Building Bazley's bound for ¹Σ⁺, ³Σ⁺, ³Π and ¹Π in LiHe³⁺ at R = 0.4 bohr

Two electrons move in the continuum around fixed nuclei: Li and He are a distance R apart, where R = 0.4. In atomic units Ĥ = h₁ + h₂ + 1/r₁₂, with h = −∇²/2 − 3/r_Li − 2/r_He. Energies omit the nuclear repulsion, 6/0.4 = 15. The point group is C∞v, of whose rotations about the z axis only multiples of 45° are used to sort the states. In each of the sectors ¹Σ⁺ (totally symmetric), ³Σ⁺, ³Π (transforming like x) and ¹Π, the levels are E₀ ≤ E₁ ≤ …, with each multiplet counted once. Which configurations carry the lower bound on E₀?

Bounds are rounded outwards (lower ones down, upper ones up). Gaps and percentages come from the printed numbers.

The states of h below −0.65 are counted by the eigenvalues above 1 of its Birman–Schwinger kernel. Expanding that in 1300 Sturmians, with a bound on the rest, shows that eigenvalue number 31 is at most 0.899, so there are only 30: 10×σ + 6×π + 3×δ + φ. Gaussian orbitals |i⟩ approximate those, and 5×σ + 3×π + δ more, marked °, allow for correlation. Bounds on their residuals prove h ≥ Σ eᵢ|i⟩⟨i| − 0.65(1 − P), where P projects on all 43. These are the main ones used below, with their radius about the centre of charge, their mean inverse distance from each kind of centre (which shows where they sit) and their e:

orbital | √⟨r²⟩ | ⟨1/r_Li⟩ | ⟨1/r_He⟩ | e
1σ | 0.460 | 3.35 | 2.77 | −9.220
2σ | 0.975 | 1.50 | 1.59 | −3.505
1π | 1.16 | 1.15 | 1.12 | −2.970
3σ | 1.51 | 1.01 | 0.92 | −2.665
4σ | 2.5 | 0.62 | 0.64 | −1.490
5σ | 2.2 | 0.57 | 0.57 | −1.407
2π | 2.2 | 0.56 | 0.56 | −1.397
3π | 2.8 | 0.53 | 0.52 | −1.343
6σ | 3.2 | 0.48 | 0.45 | −1.248
7σ | 4.7 | 0.34 | 0.35 | −0.823
6π | 5.0 | 0.30 | 0.30 | −0.762
10σ | 5.5 | 0.28 | 0.27 | −0.721
11σ° | 2.8 | 0.83 | 0.93 | −0.243
7π° | 3.0 | 0.74 | 0.72 | −0.210
12σ° | 2.9 | 0.85 | 0.77 | −0.108
4δ° | 1.7 | 1.26 | 1.21 | 0.215
8π° | 1.6 | 1.37 | 1.43 | 0.256
9π° | 0.81 | 2.61 | 2.17 | 4.720
14σ° | 0.78 | 2.52 | 4.12 | 5.273
15σ° | 0.70 | 5.73 | 2.42 | 6.651

Without repulsion a configuration has its bare energy, the sum of its e. A state with an electron outside P is only known to lie above −9.220 − 0.65 = −9.870, a ceiling on every bound from these orbitals. Bazley's projection restores part of the repulsion: by Cauchy–Schwarz, 1/r₁₂ is at least the operator that is (Q r₁₂ Q)⁻¹ on a set Q of configurations and 0 elsewhere, so that replacement lowers every level. A bound is set either by an eigenvalue of the matrix inside Q or by something left outside. Q starts from the lowest configuration. Each later step adds the lowest one outside if that holds the bound down, and otherwise the one that gains most at that step. The first few give a certificate: with their bare energies D on a diagonal and a rounded matrix M ≥ Q r₁₂ Q, completing squares in D + M⁻¹ − x leaves as many negative ones as there are eigenvalues below x. That is done with the exact M⁻¹ and shown rounded, without terms under 0.0005, and rounding M and x can leave it a little below the table's row for the same configurations. The conclusions use each table's last row, and not these short certificates.

¹Σ⁺ has 15·16/2 (σ⊗σ) + 9·10/2 (π⊗π) + 4·5/2 (δ⊗δ) + 1·2/2 (φ⊗φ) = 176 configurations. From above, 256 correlated Gaussians give −16.2818, which leaves 2.1582 to recover from bare (1σ)².

added to Q | its bare energy | bound set by | E₀ ≥ | recovered
(1σ)² | −9.220 − 9.220 = −18.440 | Q's matrix | −16.734 | 79.0%
1σ 3σ | −9.220 − 2.665 = −11.885 | Q's matrix | −16.686 | 81.3%
1σ 15σ° | −9.220 + 6.651 = −2.569 | Q's matrix | −16.656 | 82.7%
1σ 12σ° | −9.220 − 0.108 = −9.328 | Q's matrix | −16.636 | 83.6%
1σ 6σ | −9.220 − 1.248 = −10.468 | Q's matrix | −16.612 | 84.7%
1σ 10σ | −9.220 − 0.721 = −9.941 | Q's matrix | −16.587 | 85.9%
1σ 14σ° | −9.220 + 5.273 = −3.947 | Q's matrix | −16.562 | 87.0%
all 176 |  | Q's matrix | −16.392 | 94.9%

For the first three, with x = −16.66:

rows of M | rows of M⁻¹, to four decimals | diagonal of D + M⁻¹ − x
0.587  −0.162  −0.075 | 1.7927  0.2137  0.2362 | 0.0127
−0.162  1.455  −0.087 | 0.2137  0.7183  0.1212 | 5.4933
−0.075  −0.087  0.648 | 0.2362  0.1212  1.5868 | 15.6778

The quadratic form is about 15.678(v₃ + 0.015v₁ + 0.008v₂)² + 5.492(v₂ + 0.039v₁)² + 0.0010v₁². Outside Q nothing is below 1σ 2σ at −12.725, so E₀ ≥ −16.66, against the table's −16.656.

³Σ⁺ has 15·14/2 (σ⊗σ) + 9·8/2 (π⊗π) + 4·3/2 (δ⊗δ) = 147 configurations. From above, 256 correlated Gaussians give −11.6486, which leaves 1.0764 to recover from bare 1σ 2σ.

added to Q | its bare energy | bound set by | E₀ ≥ | recovered
1σ 2σ | −9.220 − 3.505 = −12.725 | 1σ 3σ | −11.885 | 78.0%
1σ 3σ | −9.220 − 2.665 = −11.885 | Q's matrix | −11.781 | 87.7%
1σ 4σ | −9.220 − 1.490 = −10.710 | Q's matrix | −11.761 | 89.6%
2σ 3σ | −3.505 − 2.665 = −6.170 | Q's matrix | −11.748 | 90.8%
1σ 11σ° | −9.220 − 0.243 = −9.463 | Q's matrix | −11.738 | 91.7%
1σ 7σ | −9.220 − 0.823 = −10.043 | Q's matrix | −11.726 | 92.8%
1σ 14σ° | −9.220 + 5.273 = −3.947 | Q's matrix | −11.721 | 93.3%
all 147 |  | Q's matrix | −11.661 | 98.8%

For the first three, with x = −11.763:

rows of M | rows of M⁻¹, to four decimals | diagonal of D + M⁻¹ − x
1.060  −0.020  −0.271 | 0.9719  0.0117  0.1105 | 0.0099
−0.020  1.481  0.019 | 0.0117  0.6754  −0.0041 | 0.5534
−0.271  0.019  2.381 | 0.1105  −0.0041  0.4326 | 1.4856

The quadratic form is about 1.486(v₃ + 0.074v₁ − 0.003v₂)² + 0.553(v₂ + 0.022v₁)² + 0.0014v₁². Outside Q nothing is below 1σ 5σ at −10.627, so E₀ ≥ −11.763, against the table's −11.761.

³Π has 15·9 (σ⊗π) + 9·4 (π⊗δ) + 4·1 (δ⊗φ) = 175 configurations. From above, 256 correlated Gaussians give −11.2406, which leaves 0.9494 to recover from bare 1σ 1π.

added to Q | its bare energy | bound set by | E₀ ≥ | recovered
1σ 1π | −9.220 − 2.970 = −12.190 | Q's matrix | −11.350 | 88.5%
1σ 3π | −9.220 − 1.343 = −10.563 | Q's matrix | −11.330 | 90.6%
1σ 7π° | −9.220 − 0.210 = −9.430 | Q's matrix | −11.319 | 91.7%
1σ 6π | −9.220 − 0.762 = −9.982 | Q's matrix | −11.307 | 93.0%
1π 3σ | −2.970 − 2.665 = −5.635 | Q's matrix | −11.299 | 93.8%
1σ 9π° | −9.220 + 4.720 = −4.500 | Q's matrix | −11.292 | 94.6%
3σ 9π° | −2.665 + 4.720 = 2.055 | Q's matrix | −11.289 | 94.9%
all 175 |  | Q's matrix | −11.250 | 99.0%

For the first three, with x = −11.32:

rows of M | rows of M⁻¹, to four decimals | diagonal of D + M⁻¹ − x
1.190  −0.331  −0.164 | 0.8868  0.1256  0.0836 | 0.0168
−0.331  2.636  −0.449 | 0.1256  0.4096  0.0847 | 1.1666
−0.164  −0.449  2.414 | 0.0836  0.0847  0.4357 | 2.3257

The quadratic form is about 2.326(v₃ + 0.036v₁ + 0.036v₂)² + 1.163(v₂ + 0.105v₁)² + 0.0009v₁². Outside Q nothing is below 1σ 2π at −10.617, so E₀ ≥ −11.32, against the table's −11.319.

¹Π has 15·9 (σ⊗π) + 9·4 (π⊗δ) + 4·1 (δ⊗φ) = 175 configurations. From above, 256 correlated Gaussians give −11.1142, which leaves 1.0758 to recover from bare 1σ 1π.

added to Q | its bare energy | bound set by | E₀ ≥ | recovered
1σ 1π | −9.220 − 2.970 = −12.190 | Q's matrix | −11.276 | 85.0%
1σ 3π | −9.220 − 1.343 = −10.563 | Q's matrix | −11.247 | 87.7%
1σ 9π° | −9.220 + 4.720 = −4.500 | Q's matrix | −11.229 | 89.3%
1σ 7π° | −9.220 − 0.210 = −9.430 | Q's matrix | −11.204 | 91.7%
1σ 6π | −9.220 − 0.762 = −9.982 | Q's matrix | −11.178 | 94.1%
1π 4δ° | −2.970 + 0.215 = −2.755 | Q's matrix | −11.174 | 94.4%
2σ 8π° | −3.505 + 0.256 = −3.249 | Q's matrix | −11.170 | 94.8%
all 175 |  | Q's matrix | −11.140 | 97.6%

For the first three, with x = −11.23:

rows of M | rows of M⁻¹, to four decimals | diagonal of D + M⁻¹ − x
1.095  −0.369  −0.124 | 0.9849  0.1475  0.1943 | 0.0249
−0.369  2.620  −0.118 | 0.1475  0.4066  0.0923 | 1.0736
−0.124  −0.118  0.718 | 0.1943  0.0923  1.4415 | 8.1715

The quadratic form is about 8.171(v₃ + 0.024v₁ + 0.011v₂)² + 1.073(v₂ + 0.135v₁)² + 0.0006v₁². Outside Q nothing is below 1σ 2π at −10.617, so E₀ ≥ −11.23, against the table's −11.229.

Taking out of the full Q every configuration with an orbital of one symmetry lowers the bounds by:

orbitals | ¹Σ⁺ | ³Σ⁺ | ³Π | ¹Π
σ | 2.048 (to bare (1σ)²) | 1.064 (to bare 1σ 2σ) | 0.940 (to bare 1σ 1π) | 1.050 (to bare 1σ 1π)
π | 0.073 | 0.013 | 0.940 (to bare 1σ 1π) | 1.050 (to bare 1σ 1π)
δ | 0.002 | under 0.001 | 0.011 | 0.021
φ | under 0.001 | unused | under 0.001 | under 0.001

The full bounds took 26 s. In the vector that attains each (uncertified), the slack comes from the projected repulsion and from replacing h by e. Those two parts reach from the unrounded bound up to that vector's own true energy, and so need not add up to the gap to the Gaussians' upper bound. That gap is also given relative to the ionization energy (the ion's ground energy, from a separate trial function, less this level's upper bound: −9.219 + 16.281 = 7.062 for ¹Σ⁺, −9.219 + 11.648 = 2.429 for ³Σ⁺, −9.219 + 11.240 = 2.021 for ³Π, −9.219 + 11.114 = 1.895 for ¹Π).

sector | leading weights | true − projected repulsion | ⟨h₁ + h₂⟩ − bare | gap
¹Σ⁺ | (1σ)² 0.991, 1σ 3σ 0.0045, 1σ 12σ° 0.00080 | 2.0861 − 1.9709 = 0.1152 | 0.0046 | 0.1102 (1.6%)
³Σ⁺ | 1σ 2σ 0.979, 1σ 4σ 0.014, 1σ 11σ° 0.0022 | 1.0224 − 1.0123 = 0.0101 | 0.0040 | 0.0124 (0.51%)
³Π | 1σ 1π 0.972, 1σ 3π 0.021, 1σ 7π° 0.0029 | 0.8913 − 0.8840 = 0.0073 | 0.0037 | 0.0094 (0.47%)
¹Π | 1σ 1π 0.944, 1σ 3π 0.044, 1σ 7π° 0.0059 | 0.9678 − 0.9409 = 0.0269 | 0.0040 | 0.0258 (1.4%)